The saturation field of a spin-½ Heisenberg strip with three sites, one heptagon and one octagon per cell

Each cell n ∈ ℤ has spins aₙ, bₙ and cₙ of length ½ (ħ = 1), and

H = H₀ − h Sᶻ_total, with H₀ = Σₙ [aₙ·aₙ₊₁ + aₙ·bₙ₊₁ + cₙ·aₙ₊₂ + bₙ·cₙ₊₁].

Bracket h_sat, the least h at which the polarized state is a ground state.

Upper bounds are rounded up, after adding a tiny safety margin.

The polarized state has ⟨H₀⟩ = 1 per cell. A magnon (one spin lowered by a step) of momentum k costs an eigenvalue of h + T, where the Hermitian matrix T has

T_aa = −2 + cos k, T_bb = −1, T_cc = −1, T_ab = 0.5 e^(ik), T_ac = 0.5 e^(−2ik), T_bc = 0.5 e^(ik).

With u = cos k, det(h + T) = h³ + uh² − 4h² − 2uh + 4.25h + 2u⁴ − 2u² + 0.75u − 0.75. This is h(h − 1.5)² at k = 0 and (h − 1.5)(h² − 3.5h + 1) at k = π. Over all k, the largest root in h occurs at k = π. Below it a magnon lowers the energy, so h_sat ≥ h₁ = (7 + √33)/4 ≈ 3.18614.

For each spin let ν = ½ − Sᶻ and β = S⁺. Then, summing the quadratic form over sites, H = const + β†(h + T)β + V, with

V = Σₙ [ν(aₙ)ν(aₙ₊₁) + ν(aₙ)ν(bₙ₊₁) + ν(cₙ)ν(aₙ₊₂) + ν(bₙ)ν(cₙ₊₁)].

Every part is nonnegative at h₁, so h_sat = h₁ exactly.

For comparison, H is the sum of the translates of

K = (1/2) (a₁·a₂ + a₂·a₃) + a₁·b₂ + c₁·a₃ + b₁·c₂ − h[(1/3) (aᶻ₁ + aᶻ₂ + aᶻ₃) + (1/2) (bᶻ₁ + bᶻ₂ + cᶻ₁ + cᶻ₂)],

whose polarized state lies below all its states with 1, 2, 3 and 4 magnons beyond h ≈ 3.44300, 3.142, 2.677 and 1.986 respectively (no larger number needs more than the highest of these), so h_sat ≤ 3.44301. Adding to K the best terms that cancel between translates gives 3.18615.

With coupling g on bₙ·cₙ₊₁, the cluster a₁…c₃ confirms each h₁ as h_sat to 0.00001:

g | h₁ | reached at
−1 | (7 + √33)/4 ≈ 3.1861 | k = π
0.25 | (7 + √33)/4 ≈ 3.1861 | k = π
0.5 | (7 + √33)/4 ≈ 3.1861 | k = π
1.5 | 3.2224 | k ≈ 0.856π
2 | 3.3559 | k ≈ 0.810π
3 | 3.9214 | k ≈ 0.775π